The band edge of a layered potential

(a) A particle on the line has H = −d²/dx² + V (ħ²/2m = 1). V is periodic, and each period has layers of widths w = (1/4, 1, 1, 1/2) and heights h = (0, 2, 8, 4). Enclose the bottom E₀ of the spectrum.
(b) As in (a), with h = (0, 2, 8, 6).
(c) As in (a), with h = (0, 2, 8, 10).

Bounds are rounded outwards (lower ones down, upper ones up), the free gap is rounded down, and the rank-one test's sum is rounded up. Percentages come from the rounded numbers as printed.

(a) The bottom belongs to a periodic function, and H ≥ V + W′ − W² for any W. The mean of V is μ = (2 + 8 + 2)/(11/4) = 48/11, an upper bound. With W′ = μ − V, W passes the interfaces at 0, 12/11, 38/11, −2/11, 0 plus a constant, so centring it gives E₀ ≥ 48/11 − (20/11)² = 128/121 > 1.057.

On one period −d²/dx² ≥ Δ(1 − |1⟩⟨1|), with Δ ≤ 4π²/(Σw)², the free gap, and |1⟩ the normalized constant. By Cauchy–Schwarz, H ≥ E if E < Δ and Σw/(h + Δ − E) ≤ Σw/Δ. Here 64π²/121 > 26/5 = Δ, and E = 35/12 passes the rank-one test: 15/137 + 60/257 + 60/617 + 30/377 ≤ 0.5198 ≤ 55/104. So E₀ ≥ 35/12 > 2.916.

For an upper bound let g be periodic with mean zero and g″ = V − μ, so that ∫Vg = −∫g′². At depth t in each layer, the first-order correction is
  g = 9/22 + 16t/11 − 24t²/11: ∫g′² = 28/121, ∫g² = 137/1815
  g = 7/11 + 4t/11 − 13t²/11: ∫g′² = 412/363, ∫g² = 442/1815
  g = −2/11 − 2t + 20t²/11: ∫g′² = 412/363, ∫g² = 128/363
  g = −4/11 + 18t/11 − 2t²/11: ∫g′² = 434/363, ∫g² = 46/1815
In all ∫g′² = 122/33, ∫g² = 23/33 and ∫(V − μ)g² = 668/1815. So 1 + (3/4)g gives E₀ ≤ 48/11 + (−305/88 + 501/2420)/(11/4 + 69/176) < 3.327.

So 2.916 ≤ E₀ ≤ 3.327, a gap of 39% of the depth below V's mean (1.05). Numerically (uncertified) E₀ ≈ 3.3124. On the same scale the lower bounds 1.057 and 2.916 miss it by 215% and 38%, and the upper bounds 4.364 and 3.327 by 100% and 1.4%.

(b) The mean of V is μ = (2 + 8 + 3)/(11/4) = 52/11, an upper bound. With W′ = μ − V, W passes the interfaces at 0, 13/11, 43/11, 7/11, 0 plus a constant, so centring it gives E₀ ≥ 52/11 − (43/22)² = 439/484 > 0.907.

Here 64π²/121 > 26/5 = Δ, and E = 25/8 passes the rank-one test: 10/83 + 40/163 + 40/403 + 20/323 ≤ 0.5271 ≤ 55/104. So E₀ ≥ 25/8 = 3.125.

At depth t in each layer, the first-order correction is
  g = 51/176 + 41t/22 − 26t²/11: ∫g′² = 2521/5808, ∫g² = 108143/1858560
  g = 107/176 + 15t/22 − 15t²/11: ∫g′² = 525/484, ∫g² = 9089/30976
  g = −13/176 − 45t/22 + 18t²/11: ∫g′² = 513/484, ∫g² = 51509/154880
  g = −85/176 + 27t/22 + 7t²/11: ∫g′² = 3517/2904, ∫g² = 30227/929280
In all ∫g′² = 667/176, ∫g² = 8073/11264 and ∫(V − μ)g² = 2111/38720. So 1 + (3/4)g gives E₀ ≤ 52/11 + (−10005/2816 + 18999/619520)/(11/4 + 72657/180224) < 3.611.

So 3.125 ≤ E₀ ≤ 3.611, a gap of 43% of the depth below V's mean (1.14). Numerically (uncertified) E₀ ≈ 3.5895. On the same scale the lower bounds 0.907 and 3.125 miss it by 235% and 41%, and the upper bounds 4.728 and 3.611 by 100% and 1.9%.

(c) The mean of V is μ = (2 + 8 + 5)/(11/4) = 60/11, an upper bound. With W′ = μ − V, W passes the interfaces at 0, 15/11, 53/11, 25/11, 0 plus a constant, so centring it gives E₀ ≥ 60/11 − (53/22)² = −169/484 > −0.350, no better than min V.

Here 64π²/121 > 26/5 = Δ, and E = 13/4 passes the rank-one test: 5/39 + 20/79 + 20/199 + 10/239 ≤ 0.5238 ≤ 55/104. So E₀ ≥ 13/4 = 3.25.

At depth t in each layer, the first-order correction is
  g = 9/176 + 59t/22 − 30t²/11: ∫g′² = 2011/1936, ∫g² = 12043/371712
  g = 97/176 + 29t/22 − 19t²/11: ∫g′² = 1687/1452, ∫g² = 1663/3840
  g = 25/176 − 47t/22 + 14t²/11: ∫g′² = 1867/1452, ∫g² = 150103/464640
  g = −127/176 + 9t/22 + 25t²/11: ∫g′² = 4093/2904, ∫g² = 1997/16896
In all ∫g′² = 235/48, ∫g² = 153199/168960 and ∫(V − μ)g² = −7277/23232. So 1 + (3/4)g gives E₀ ≤ 60/11 + (−1175/256 − 21831/123904)/(11/4 + 459597/901120) < 3.993.

So 3.250 ≤ E₀ ≤ 3.993, a gap of 50% of the depth below V's mean (1.49). Numerically (uncertified) E₀ ≈ 3.9612. On the same scale the lower bounds −0.350 and 3.250 miss it by 289% and 48%, and the upper bounds 5.455 and 3.993 by 100% and 2.1%.